Which excitation classes a density-matrix bound needs: H₂PSi⁻ with P–H1 at 2.1 Å, (8e, 8o)

The model geometry is planar C2v, with these bond lengths in Å: Si–P 2.08; each P–H 1.46. Angle: H1–P–H2 94°. From there P–H1 is set to 2.1 Å, the pieces moving rigidly. H is the Coulomb Hamiltonian of 8 electrons in the 8 natural orbitals of a ¹A′ CASSCF/cc-pVDZ solution, with 12 inner orbitals (10 a′, 2 a″) kept full. This finite model is defined by its integrals in double precision, and its lower bounds say nothing about the continuum.

Orbitals (Cs labels; main atomic weights; outer means beyond the valence shells):
1 (a′): σ(P–H2); H2 1s 44%, P 3p 35%
2 (a′): σ(P–H1); P 3p 48%, H1 1s 15%, Si 3p 15%
3 (a″): π(Si–P); P 3p 72%, Si 3p 27%
4 (a′): nonbonding; H1 1s 48%, Si 3p 41%
5 (a′): σ*(P–H1); H1 1s 33%, Si 3p 31%, P 3p 23%
6 (a″): π*(Si–P); Si 3p 66%, P 3p 27%
7 (a′): σ*(P–H2); P 3p 43%, H2 1s 41%
8 (a′): partly outer

The determinant Φ with occupations |22220000⟩ lies at −630.6805 hartree. E is H's lowest singlet eigenvalue, in millihartree (mEh) from there, and −E will be called the correlation energy. If operators are sorted by whether each index is filled or empty in Φ, which classes tighten the lower bound?

Energy bounds are rounded outwards (lower ones down, upper ones up). The gaps and percentages that follow come from the printed numbers.

⟨H⟩ is linear in the one- and two-electron density matrices (the moments), so its minimum under conditions that every state obeys is a lower bound, here certified in interval arithmetic. The minimizing moments are called the optimum. With annihilators a, occupations n = a†a and their total N, ⟨B†B⟩ ≥ 0 for any linear combination B of monomials aa (D), a†a† (Q) or a†a (G). For aaa (T1) or a†aa (T2), the three-electron terms cancel in ⟨B†B + BB†⟩ ≥ 0. The moments are spin-invariant, and obey the sum rules ⟨X(N − 8)⟩ = ⟨XS_z⟩ = 0 for X = 1 or a†a.

Full CI (924 ¹A′ functions) gives a state Ψ with the leading weights |22220000⟩ 0.857, |22202000⟩ 0.066, |22020200⟩ 0.018, |21121100⟩ 0.011, |22111100⟩ 0.0078, |21211001⟩ 0.0046 and occupations 1.975, 1.960, 1.931, 1.835, 0.185, 0.072, 0.029, 0.013. Ψ proves E ≤ −92.958 and is numerically exact, so a lower bound's gap to that is its own slack. DQG gives E ≥ −106.97 in 0.2 s, a gap of 14.012 mEh, or 15% of the correlation energy.

Write o for an annihilator on the filled orbitals 1, 2, 3 and 4, and v for one on the empty 5, 6, 7 and 8. The column Φ has ⟨B†B⟩, or ⟨B†B + BB†⟩, in Φ for a monomial B on distinct spin orbitals. Moments are uncertified. Barring one class of monomials from the B of DQG gives:
class | monomials | Φ | E ≥ without it | factor on the gap
oo (D) | C(8,2) = 28 | 1 | −110.64 | ×1.26
ov (D) | 8×8 = 64 | 0 | −109.06 | ×1.15
vv (D) | C(8,2) = 28 | 0 | −110.89 | ×1.28
o†o† (Q) | C(8,2) = 28 | 0 | −112.47 | ×1.39
o†v† (Q) | 8×8 = 64 | 0 | −110.96 | ×1.28
v†v† (Q) | C(8,2) = 28 | 1 | −112.33 | ×1.38
o†o (G) | 8×8 = 64 | 0 | −153.0 | ×4.29
o†v (G) | 8×8 = 64 | 0 | −302 | ×14.9
v†o (G) | 8×8 = 64 | 1 | −284.2 | ×13.6
v†v (G) | 8×8 = 64 | 0 | −156.8 | ×4.56

Without vv, the optimum violates D, for example on orbitals 4 [nonbonding], 5 [σ*(P–H1)] and 6 [π*(Si–P)]. Take B₁ = a₄↓a₄↑, B₂ = a₅↓a₅↑ and B₃ = a₆↓a₆↑.
rounded mean of | Ψ | optimum
B₁†B₁ = n₄↑n₄↓ | 0.906 | 0.901
B₂†B₂ = n₅↑n₅↓ | 0.076 | 0.078
B₃†B₃ = n₆↑n₆↓ | 0.024 | 0.026
B₁†B₂ = a†₄↑a†₄↓a₅↓a₅↑ | −0.248 | −0.260
B₁†B₃ = a†₄↑a†₄↓a₆↓a₆↑ | −0.014 | −0.038
B₂†B₃ = a†₅↑a†₅↓a₆↓a₆↑ | 0.007 | −0.016
For B = B₁ + 3B₂ + 2B₃, the last column gives ⟨B†B⟩ = 0.901 + 9×0.078 + 4×0.026 − 6×0.260 − 4×0.038 − 12×0.016 = −0.197, against 0.226 in Ψ.

Without o†o†, the optimum violates Q, for example on orbitals 4 [nonbonding] and 5 [σ*(P–H1)]. Take B₁ = a†₅↑a†₅↓ and B₂ = a†₄↑a†₄↓.
rounded mean of | Ψ | optimum
B₁†B₁ = (1−n₅↑)(1−n₅↓) = 1 − n₅↑ − n₅↓ + n₅↑n₅↓ | 0.891 | 0.872
B₂†B₂ = (1−n₄↑)(1−n₄↓) = 1 − n₄↑ − n₄↓ + n₄↑n₄↓ | 0.071 | 0.060
B₁†B₂ = a₅↓a₅↑a†₄↑a†₄↓ = a†₄↑a†₄↓a₅↓a₅↑ | −0.248 | −0.269
In the last column the cross term's size exceeds the Cauchy–Schwarz limit √(0.872×0.060) = 0.229. For B = B₁ + 3B₂, ⟨B†B⟩ = 0.872 + 9×0.060 − 6×0.269 = −0.202, against 0.042 in Ψ.

Without o†v, the optimum violates G, for example on orbitals 2 [σ(P–H1)], 3 [π(Si–P)], 5 [σ*(P–H1)] and 6 [π*(Si–P)]. Take B₁ = a†₆↓a₃↓, B₂ = a†₃↑a₆↑ and B₃ = a†₂↑a₅↑.
rounded mean of | Ψ | optimum
B₁†B₁ = n₃↓(1−n₆↓) = n₃↓ − n₃↓n₆↓ | 0.961 | 0.845
B₂†B₂ = (1−n₃↑)n₆↑ = n₆↑ − n₃↑n₆↑ | 0.032 | 0.147
B₃†B₃ = (1−n₂↑)n₅↑ = n₅↑ − n₂↑n₅↑ | 0.014 | 0.091
B₁†B₂ = a†₃↓a₆↓a†₃↑a₆↑ = a†₃↑a†₃↓a₆↓a₆↑ | −0.140 | −0.339
B₁†B₃ = a†₃↓a₆↓a†₂↑a₅↑ = a†₂↑a†₃↓a₆↓a₅↑ | −0.058 | −0.219
B₂†B₃ = a†₆↑a₃↑a†₂↑a₅↑ = −a†₂↑a†₆↑a₅↑a₃↑ | 0.013 | −0.005
For B = B₁ + 2B₂ + 2B₃, the last column gives ⟨B†B⟩ = 0.845 + 4×0.147 + 4×0.091 − 4×0.339 − 4×0.219 − 8×0.005 = −0.475, against 0.457 in Ψ.

Now add one three-index class to DQG. An eigenvalue is the least value of a condition's mean square over B with coefficients of norm 1, here at the DQG optimum (– if above −10⁻⁵).
class | monomials | Φ | eigenvalue | E ≥ | gap closed
ooo (T1) | C(8,3) = 56 | 1 | – | −106.97 | 0%
oov (T1) | C(8,2)×8 = 224 | 0 | −0.0082 | −104.74 | 16%
ovv (T1) | 8×C(8,2) = 224 | 0 | −0.0071 | −104.75 | 16%
vvv (T1) | C(8,3) = 56 | 1 | – | −106.97 | 0%
o†oo (T2) | 8×C(8,2) = 224 | 0 | −0.0046 | −106.74 | 1.6%
o†ov (T2) | 8×8×8 = 512 | 0 | −0.0098 | −104.40 | 18%
o†vv (T2) | 8×C(8,2) = 224 | 1 | – | −106.97 | 0%
v†oo (T2) | 8×C(8,2) = 224 | 1 | – | −106.97 | 0%
v†ov (T2) | 8×8×8 = 512 | 0 | −0.0096 | −104.78 | 16%
v†vv (T2) | 8×C(8,2) = 224 | 0 | −0.0027 | −106.82 | 1.1%

Within o†ov, the DQG optimum violates T2, for example on orbitals 2 [σ(P–H1)], 3 [π(Si–P)], 4 [nonbonding] and 5 [σ*(P–H1)]. Take B₁ = a†₄↓a₅↑a₂↑, B₂ = a†₃↓a₅↑a₃↑ and B₃ = a†₂↓a₅↑a₄↑ (braces are anticommutators).
rounded mean of | Ψ | DQG
{B₁†, B₁} = n₂↑(1−n₄↓)n₅↑ + (1−n₂↑)n₄↓(1−n₅↑) = n₄↓ − n₂↑n₄↓ + n₂↑n₅↑ − n₄↓n₅↑ | 0.0753 | 0.0768
{B₂†, B₂} = n₃↑(1−n₃↓)n₅↑ + (1−n₃↑)n₃↓(1−n₅↑) | 0.0154 | 0.0202
{B₃†, B₃} = (1−n₂↓)n₄↑n₅↑ + n₂↓(1−n₄↑)(1−n₅↑) | 0.0075 | 0.0056
{B₁†, B₂} = −[n₅↑ + (1−n₅↑)]a†₂↑a†₃↓a₄↓a₃↑ = −a†₂↑a†₃↓a₄↓a₃↑ | 0.0032 | 0.0051
{B₁†, B₃} = −[n₅↑ + (1−n₅↑)]a†₂↑a†₂↓a₄↓a₄↑ = −a†₂↑a†₂↓a₄↓a₄↑ | −0.0163 | −0.0199
{B₂†, B₃} = −[n₅↑ + (1−n₅↑)]a†₂↓a†₃↑a₄↑a₃↓ = −a†₂↓a†₃↑a₄↑a₃↓ | 0.0032 | 0.0051
For B = B₁ − B₂ + 3B₃, the last column gives ⟨B†B + BB†⟩ = 0.0768 + 0.0202 + 9×0.0056 − 2×0.0051 − 6×0.0199 − 6×0.0051 = −0.0128, against 0.0348 in Ψ. Alone, this 3×3 block gives E ≥ −106.95, closing 0.1% of the gap.

Two classes in the same B also bring their cross terms. The best six of the 21 pairs within T1 or T2:
pair | their separate shares | E ≥ | gap closed
oov with ovv | 16% and 16% | −101.66 | 38%
o†ov with v†ov | 18% and 16% | −101.74 | 37%
o†ov with v†vv | 18% and 1.1% | −102.50 | 32%
o†oo with v†ov | 1.6% and 16% | −102.60 | 31%
o†vv with v†ov | 0% and 16% | −102.83 | 30%
o†ov with v†oo | 18% and 0% | −102.86 | 29%

Across oov and ovv, the DQG optimum violates T1, for example on orbitals 1 [σ(P–H2)], 2 [σ(P–H1)], 5 [σ*(P–H1)], 7 [σ*(P–H2)] and 8 [partly outer]. Take B₁ = a₈↑a₅↑a₂↑ and B₂ = a₇↑a₂↑a₁↑.
rounded mean of | Ψ | DQG
{B₁†, B₁} = n₂↑n₅↑n₈↑ + (1−n₂↑)(1−n₅↑)(1−n₈↑) = 1 − n₂↑ − n₅↑ − n₈↑ + n₂↑n₅↑ + n₂↑n₈↑ + n₅↑n₈↑ | 0.00541 | 0.00208
{B₂†, B₂} = n₁↑n₂↑n₇↑ + (1−n₁↑)(1−n₂↑)(1−n₇↑) | 0.00278 | 0.00005
{B₁†, B₂} = −[n₂↑ + (1−n₂↑)]a†₅↑a†₈↑a₇↑a₁↑ = −a†₅↑a†₈↑a₇↑a₁↑ | −0.00026 | −0.00099
In the last column the cross term's size exceeds the Cauchy–Schwarz limit √(0.00208×0.00005) = 0.00032. For B = B₁ + 2B₂, ⟨B†B + BB†⟩ = 0.00208 + 4×0.00005 − 4×0.00099 = −0.00168, against 0.01549 in Ψ. Alone, this 2×2 block gains next to nothing.

Across o†ov and v†ov, the DQG optimum violates T2, for example on orbitals 1 [σ(P–H2)], 3 [π(Si–P)], 4 [nonbonding], 6 [π*(Si–P)] and 7 [σ*(P–H2)]. Take B₁ = a†₇↓a₆↑a₁↑, B₂ = a†₄↓a₆↑a₄↑ and B₃ = a†₆↓a₆↑a₃↑.
rounded mean of | Ψ | DQG
{B₁†, B₁} = n₁↑n₆↑(1−n₇↓) + (1−n₁↑)(1−n₆↑)n₇↓ = n₇↓ + n₁↑n₆↑ − n₁↑n₇↓ − n₆↑n₇↓ | 0.0412 | 0.0386
{B₂†, B₂} = n₄↑(1−n₄↓)n₆↑ + (1−n₄↑)n₄↓(1−n₆↑) | 0.0131 | 0.0159
{B₃†, B₃} = n₃↑n₆↑(1−n₆↓) + (1−n₃↑)(1−n₆↑)n₆↓ | 0.0042 | 0.0015
{B₁†, B₂} = −[n₆↑ + (1−n₆↑)]a†₁↑a†₄↓a₇↓a₄↑ = −a†₁↑a†₄↓a₇↓a₄↑ | 0.0000 | −0.0003
{B₁†, B₃} = −[n₆↑ + (1−n₆↑)]a†₁↑a†₆↓a₇↓a₃↑ = −a†₁↑a†₆↓a₇↓a₃↑ | −0.0036 | −0.0070
{B₂†, B₃} = −[n₆↑ + (1−n₆↑)]a†₄↑a†₆↓a₄↓a₃↑ = −a†₄↑a†₆↓a₄↓a₃↑ | −0.0006 | −0.0037
For B = B₁ + B₂ + 4B₃, the last column gives ⟨B†B + BB†⟩ = 0.0386 + 0.0159 + 16×0.0015 − 2×0.0003 − 8×0.0070 − 8×0.0037 = −0.0077, against 0.0879 in Ψ. Alone, this 3×3 block gains next to nothing.

From the best pair, classes are added according to the eigenvalue that they expose at the last optimum.
added | eigenvalue | spin-adapted operators | E ≥ | gap over −E | DQG gap closed | seconds
oov, ovv | −0.0094 | 176 | −101.66 | 9.4% | 38% | 0.4
ooo | −0.0065 | 200 | −99.06 | 6.6% | 56% | 0.4
vvv | −0.0019 | 224 | −97.71 | 5.1% | 66% | 0.4
v†ov | −0.00063 | 416 | −97.67 | 5.1% | 66% | 0.6
o†oo | −0.00089 | 504 | −97.51 | 4.9% | 68% | 0.8
o†vv | −0.0014 | 592 | −96.71 | 4.0% | 73% | 0.9
o†ov | −0.0021 | 784 | −95.96 | 3.2% | 79% | 2.1
v†vv | −0.00082 | 872 | −94.943 | 2.1% | 86% | 2.9
v†oo | −0.00059 | 960 | −93.563 | 0.65% | 96% | 3.6

With 18% of the operators, oov and ovv bring 40% of what all of T1 and T2 bring.